Weighted Anderson clusters for the spin-(1, ½) Heisenberg asymmetric sawtooth chain

Each cell n ∈ ℤ has spins aₙ and bₙ of lengths 1 and ½ (ħ = 1), and

H = Σₙ [aₙ·bₙ + 0.75 bₙ·aₙ₊₁ + 1.5 aₙ·aₙ₊₁].

Bound the ground-state energy per cell, e, by sharing each coupling among its copies in a finite cluster, equally and then optimally.

Gaps come from the printed, rounded bounds.

If the translates of K add up to H, then e is at least K's lowest level. All bounds are verified and rounded outwards. On the consecutive sites a₁, b₁, a₂, equal shares give

K = a₁·b₁ + (3/4) b₁·a₂ + (3/2) a₁·a₂.

For total spin ½, with a₁ + b₁ of length ½ or 3/2, the matrix is [[−11/4, −√2/4], [−√2/4, −21/8]]. The sectors of K begin at −(43 + √33)/16 ≈ −3.047 for total spin ½ (2 multiplets), −(7 + √105)/16 ≈ −1.078 for 3/2 (2) and 2.375 for 5/2 (1). So e ≥ −3.047.

On the consecutive sites a₁, b₁, a₂, b₂, a₃ (written a₁…a₃), equal shares give

K = (1/2) (a₁·b₁ + a₂·b₂) + (3/8) (b₁·a₂ + b₂·a₃) + (3/4) (a₁·a₂ + a₂·a₃).

For total spin 0, with a₁ + b₁ and a₁ + b₁ + a₂ of lengths (½, ½), (3/2, ½), (½, 3/2) or (3/2, 3/2), the matrix is [[−31/12, −√2/8, −√2/12, 0], [−√2/8, −61/48, 0, −√5/12], [−√2/12, 0, −37/24, −√5/8], [0, −√5/12, −√5/8, −41/48]]. The sectors of K begin at −2.6211 for total spin 0 (4 multiplets), −2.534 for 1 (9), −2.200 for 2 (8), −0.272 for 3 (4) and 2.375 for 4 (1). So e ≥ −2.622.

The lowest multiplet has ⟨a₁·b₁⟩ = −0.97 and ⟨a₂·b₂⟩ = 0.42; ⟨b₁·a₂⟩ = 0.43 and ⟨b₂·a₃⟩ = −0.98; ⟨a₁·a₂⟩ = −1.441 and ⟨a₂·a₃⟩ = −1.415. To first order, moving part of a positive coupling to a copy with a higher mean raises the level, though the joint optimum need not follow this for every copy. Optimizing and rounding gives

K = 0.1 a₁·b₁ + 0.9 a₂·b₂ + 0.15 b₁·a₂ + 0.6 b₂·a₃ + 0.75 a₁·a₂ + 0.75 a₂·a₃.

For total spin 0, with a₁ + b₁ and a₁ + b₁ + a₂ of lengths (½, ½), (3/2, ½), (½, 3/2) or (3/2, 3/2), the matrix is [[−47/20, −√2/5, √2/20, 0], [−√2/5, −63/40, 0, √5/20], [√2/20, 0, −53/40, −√5/5], [0, √5/20, −√5/5, −1]]. The sectors of K begin at −2.4492 for total spin 0, −2.444 for 1, −2.443 for 2, −0.427 for 3 and 2.375 for 4. So e ≥ −2.450. This cluster's −2.439 in the table below uses the shares before rounding.

Matrix-product states of bond dimension χ give e ≤ −2.207 (χ = 2), −2.281 (χ = 4), −2.303 (χ = 8), −2.307 (χ = 16) and −2.309 (χ = 32 to 48). For 10 of the 16 clusters tried, picked by their results, the table has the lower bound with equal shares, that level's total spin, and the bound with optimized shares. A gap is the distance to −2.309 as a fraction of |e| ≈ 2.309.

cluster | spins | states | equal shares | total spin | gap | optimized | gap | time
a₁b₁a₂ | 3 | 18 | −3.047 | ½ | 32% | −3.047 | 32% | 0.01 s
a₁…b₂ | 4 | 36 | −3.157 | 1 | 37% | −3.047 | 32% | 0.01 s
a₁…a₃ | 5 | 108 | −2.622 | 0 | 14% | −2.439 | 5.6% | 0.02 s
b₁…a₄ | 6 | 216 | −2.808 | ½ | 22% | −2.438 | 5.6% | 0.07 s
a₁…a₄ | 7 | 648 | −2.519 | ½ | 9.1% | −2.420 | 4.8% | 0.2 s
b₁…a₅ | 8 | 1296 | −2.665 | 1 | 15% | −2.420 | 4.8% | 0.4 s
b₁…b₅ | 9 | 2592 | −2.701 | ½ | 17% | −2.417 | 4.7% | 0.5 s
a₁…a₅ | 9 | 3888 | −2.461 | 0 | 6.6% | −2.367 | 2.5% | 0.8 s
b₁…a₆ | 10 | 7776 | −2.592 | ½ | 12% | −2.367 | 2.5% | 1 s
b₁…b₆ | 11 | 15552 | −2.618 | 0 | 13% | −2.367 | 2.5% | 8 s

So −2.367 ≤ e ≤ −2.309. The lower bound comes from the row a₁…a₅, by a separate certificate that is not printed. Optimized, a₁…a₃ already beats the −2.461 of nine spins with equal shares. The cluster b₁…b₅, which cuts a₁·b₁, a₁·a₂ on the left and b₅·a₆, a₅·a₆ on the right, leaves an optimized gap of 0.108, which is 1.9 times the 0.058 of a₁…a₅, which cuts b₀·a₁, a₀·a₁ on the left and a₅·b₅, a₅·a₆ on the right. On b₁…b₅ optimizing gains 0.284. With the rest kept equal, reweighting aₙ·bₙ alone recovers 18% of the unrounded gain; bₙ·aₙ₊₁ alone, 57%; aₙ·aₙ₊₁ alone, 4% (separate gains need not add up).

On b₁…a₆, the rounded shares below, listed from left to right, prove e ≥ −2.372. This cluster's −2.367 in the table above uses the shares before rounding. At the optimum, some state of the lowest level gives all copies of a term one mean. The means are uncertified.

term | copies' means at equal shares | new shares | common mean at the optimum | trial state
aₙ·bₙ | −0.87, −0.70, −0.83, −0.51 | 0.05, 0.3, 0.34, 0.31 | −0.722 | −0.743
bₙ·aₙ₊₁ | −0.70, 0.45, 0.40, 0.43, 0.41 | −0.02, 0.07, 0.22, 0.28, 0.2 | 0.394 | 0.405
aₙ·aₙ₊₁ | −1.32, −1.27, −1.13, −1.66 | 0.23, 0.48, 0.53, 0.26 | −1.293 | −1.247

Periodic rings have the uncertified energies per cell −2.3985 for 4 cells (below [−2.367, −2.309]), −2.2149 for 5 (above) and −2.3371 for 6 (inside).

With coupling J on aₙ·aₙ₊₁, the cluster a₁…a₃ has these rounded best shares. The upper bounds use χ ≤ 16.

J | equal-share bound | shares of aₙ·bₙ | bₙ·aₙ₊₁ | aₙ·aₙ₊₁ | e ≥ | e ≤
0.375 | −1.211 | 0.28, 0.72 | 0.36, 0.39 | 0.2, 0.175 | −1.200 | −1.170
0.75 | −1.592 | 0.2, 0.8 | 0.3, 0.45 | 0.4, 0.35 | −1.536 | −1.469
2.25 | −3.707 | 0.1, 0.9 | 0.15, 0.6 | 1.1, 1.15 | −3.497 | −3.283
3 | −4.809 | 0.1, 0.9 | 0.15, 0.6 | 1.5, 1.5 | −4.589 | −4.298